A ferromagnet with one antiferromagnetic bond on a graph of six sites and ten bonds

For spins ½, Dᵢⱼ = 1/4 − Sᵢ·Sⱼ projects a pair on its singlet. Up to which K is the polarized state, of energy 0, a ground state?
  (a) H = D₁₂ + D₁₃ + D₁₄ + D₂₄ + D₂₅ + D₃₄ + D₃₅ + D₄₆ + D₅₆ − K·D₃₆
  (b) H = 4D₁₂ + 3D₁₄ + 4D₂₄ + 4D₂₅ + D₃₄ + 4D₃₅ + 3D₃₆ + D₄₆ + 4D₅₆ − K·D₁₃
  (c) H = D₁₂ + D₁₃ + D₂₄ + D₂₅ + 3D₃₄ + D₃₅ + D₃₆ + D₄₆ + D₅₆ − K·D₁₄
  (d) H = 4D₁₂ + 2D₁₃ + D₁₄ + 2D₂₄ + 2D₂₅ + 2D₃₅ + D₃₆ + 2D₄₆ + 4D₅₆ − K·D₃₄

Bounds are rounded outwards (lower ones down, upper ones up).

(a) By the octopus inequality of Caputo, Liggett and Richthammer, a star of positive couplings obeys Σᵢ JᵢDₖᵢ ≥ Σ JᵢJⱼDᵢⱼ/ΣJ, summed over the pairs of its ends, just as a star of conductances equals a mesh. Remove sites 1, 2, 4 and 5 in turn:
  D₁₂ + D₁₃ + D₁₄ ≥ (1/3)D₂₃ + (1/3)D₂₄ + (1/3)D₃₄, making (4/3)D₂₄ and (4/3)D₃₄
  (1/3)D₂₃ + (4/3)D₂₄ + D₂₅ ≥ (1/6)D₃₄ + (1/8)D₃₅ + (1/2)D₄₅, making (3/2)D₃₄ and (9/8)D₃₅
  (3/2)D₃₄ + (1/2)D₄₅ + D₄₆ ≥ (1/4)D₃₅ + (1/2)D₃₆ + (1/6)D₅₆, making (11/8)D₃₅ and (7/6)D₅₆
  (11/8)D₃₅ + (7/6)D₅₆ ≥ (77/122)D₃₆, making (69/61)D₃₆
So H ≥ (69/61 − K)D₃₆, whatever the number of flipped spins.

One flipped spin with amplitudes cᵢ has 2⟨ψ|Dᵢⱼ|ψ⟩ = (cᵢ − cⱼ)². Take the network's voltages, in reverse order: c₃ = 61, c₆ = 0,
  c₅ = (33c₃ + 28c₆)/61 = 33
  c₄ = (3c₃ + 2c₆ + c₅)/6 = 36
  c₂ = (4c₄ + 3c₅ + c₃)/8 = 38
  c₁ = (c₂ + c₃ + c₄)/3 = 45
Then 2⟨ψ|H|ψ⟩ = 7² + 16² + 9² + 2² + 5² + 25² + 28² + 36² + 33² − 61²K = 4209 − 3721K. The threshold is exactly K = 69/61 ≈ 1.1311.

Subtracting the mean of c leaves this unchanged, and makes the squared norm 9575 − 213²/6 = 4027/2. At K = 2, then, the ground-state energy is at least 69/61 − 2 = −53/61 ≥ −0.8689 and at most (4209 − 7442)/(2·(4027/2)) = −3233/4027 ≤ −0.8028. Numerically (uncertified) it is −0.826.

(b) Remove sites 2, 6, 4 and 5 in turn:
  4D₁₂ + 4D₂₄ + 4D₂₅ ≥ (4/3)D₁₄ + (4/3)D₁₅ + (4/3)D₄₅, making (13/3)D₁₄
  3D₃₆ + D₄₆ + 4D₅₆ ≥ (3/8)D₃₄ + (3/2)D₃₅ + (1/2)D₄₅, making (11/8)D₃₄, (11/2)D₃₅ and (11/6)D₄₅
  (13/3)D₁₄ + (11/8)D₃₄ + (11/6)D₄₅ ≥ (143/181)D₁₃ + (572/543)D₁₅ + (121/362)D₃₅, making (432/181)D₁₅ and (1056/181)D₃₅
  (432/181)D₁₅ + (1056/181)D₃₅ ≥ (9504/5611)D₁₃, making (77/31)D₁₃
So H ≥ (77/31 − K)D₁₃.

The voltages are c₁ = 31, c₃ = 0,
  c₅ = (22c₃ + 9c₁)/31 = 9
  c₄ = (104c₁ + 33c₃ + 44c₅)/181 = 20
  c₆ = (3c₃ + c₄ + 4c₅)/8 = 7
  c₂ = (c₁ + c₄ + c₅)/3 = 20
Then 2⟨ψ|H|ψ⟩ = 4·11² + 3·11² + 4·11² + 20² + 4·9² + 3·7² + 13² + 4·2² − 31²K = 2387 − 961K. The threshold is exactly K = 77/31 ≈ 2.4839.

The squared norm becomes 1891 − 87²/6 = 1259/2. At K = 3, then, the ground-state energy is at least 77/31 − 3 = −16/31 ≥ −0.5162 and at most (2387 − 2883)/(2·(1259/2)) = −496/1259 ≤ −0.3939. Numerically it is −0.403.

(c) Remove sites 2, 6, 3 and 5 in turn:
  D₁₂ + D₂₄ + D₂₅ ≥ (1/3)D₁₄ + (1/3)D₁₅ + (1/3)D₄₅
  D₃₆ + D₄₆ + D₅₆ ≥ (1/3)D₃₄ + (1/3)D₃₅ + (1/3)D₄₅, making (10/3)D₃₄, (4/3)D₃₅ and (2/3)D₄₅
  D₁₃ + (10/3)D₃₄ + (4/3)D₃₅ ≥ (10/17)D₁₄ + (4/17)D₁₅ + (40/51)D₄₅, making (47/51)D₁₄, (29/51)D₁₅ and (74/51)D₄₅
  (29/51)D₁₅ + (74/51)D₄₅ ≥ (2146/5253)D₁₄, making (137/103)D₁₄
So H ≥ (137/103 − K)D₁₄.

The voltages are c₁ = 103, c₄ = 0,
  c₅ = (29c₁ + 74c₄)/103 = 29
  c₃ = (3c₁ + 10c₄ + 4c₅)/17 = 25
  c₆ = (c₃ + c₄ + c₅)/3 = 18
  c₂ = (c₁ + c₄ + c₅)/3 = 44
Then 2⟨ψ|H|ψ⟩ = 59² + 78² + 44² + 15² + 3·25² + 4² + 7² + 18² + 11² − 103²K = 14111 − 10609K. The threshold is exactly K = 137/103 ≈ 1.3301.

The squared norm becomes 14335 − 219²/6 = 12683/2. At K = 2, then, the ground-state energy is at least 137/103 − 2 = −69/103 ≥ −0.6700 and at most (14111 − 21218)/(2·(12683/2)) ≤ −0.5603. Numerically it is −0.584.

(d) Remove sites 1, 2, 5 and 6 in turn:
  4D₁₂ + 2D₁₃ + D₁₄ ≥ (8/7)D₂₃ + (4/7)D₂₄ + (2/7)D₃₄, making (18/7)D₂₄
  (8/7)D₂₃ + (18/7)D₂₄ + 2D₂₅ ≥ (18/35)D₃₄ + (2/5)D₃₅ + (9/10)D₄₅, making (4/5)D₃₄ and (12/5)D₃₅
  (12/5)D₃₅ + (9/10)D₄₅ + 4D₅₆ ≥ (108/365)D₃₄ + (96/73)D₃₆ + (36/73)D₄₆, making (80/73)D₃₄, (169/73)D₃₆ and (182/73)D₄₆
  (169/73)D₃₆ + (182/73)D₄₆ ≥ (2366/1971)D₃₄, making (62/27)D₃₄
So H ≥ (62/27 − K)D₃₄.

The voltages are c₃ = 27, c₄ = 0,
  c₆ = (13c₃ + 14c₄)/27 = 13
  c₅ = (24c₃ + 40c₆ + 9c₄)/73 = 16
  c₂ = (9c₄ + 7c₅ + 4c₃)/20 = 11
  c₁ = (4c₂ + 2c₃ + c₄)/7 = 14
Then 2⟨ψ|H|ψ⟩ = 4·3² + 2·13² + 14² + 2·11² + 2·5² + 2·11² + 14² + 2·13² + 4·3² − 27²K = 1674 − 729K. The threshold is exactly K = 62/27 ≈ 2.2963.

The squared norm becomes 1471 − 81²/6 = 755/2. At K = 3, then, the ground-state energy is at least 62/27 − 3 = −19/27 ≥ −0.7038 and at most (1674 − 2187)/(2·(755/2)) = −513/755 ≤ −0.6794. Numerically it is −0.682.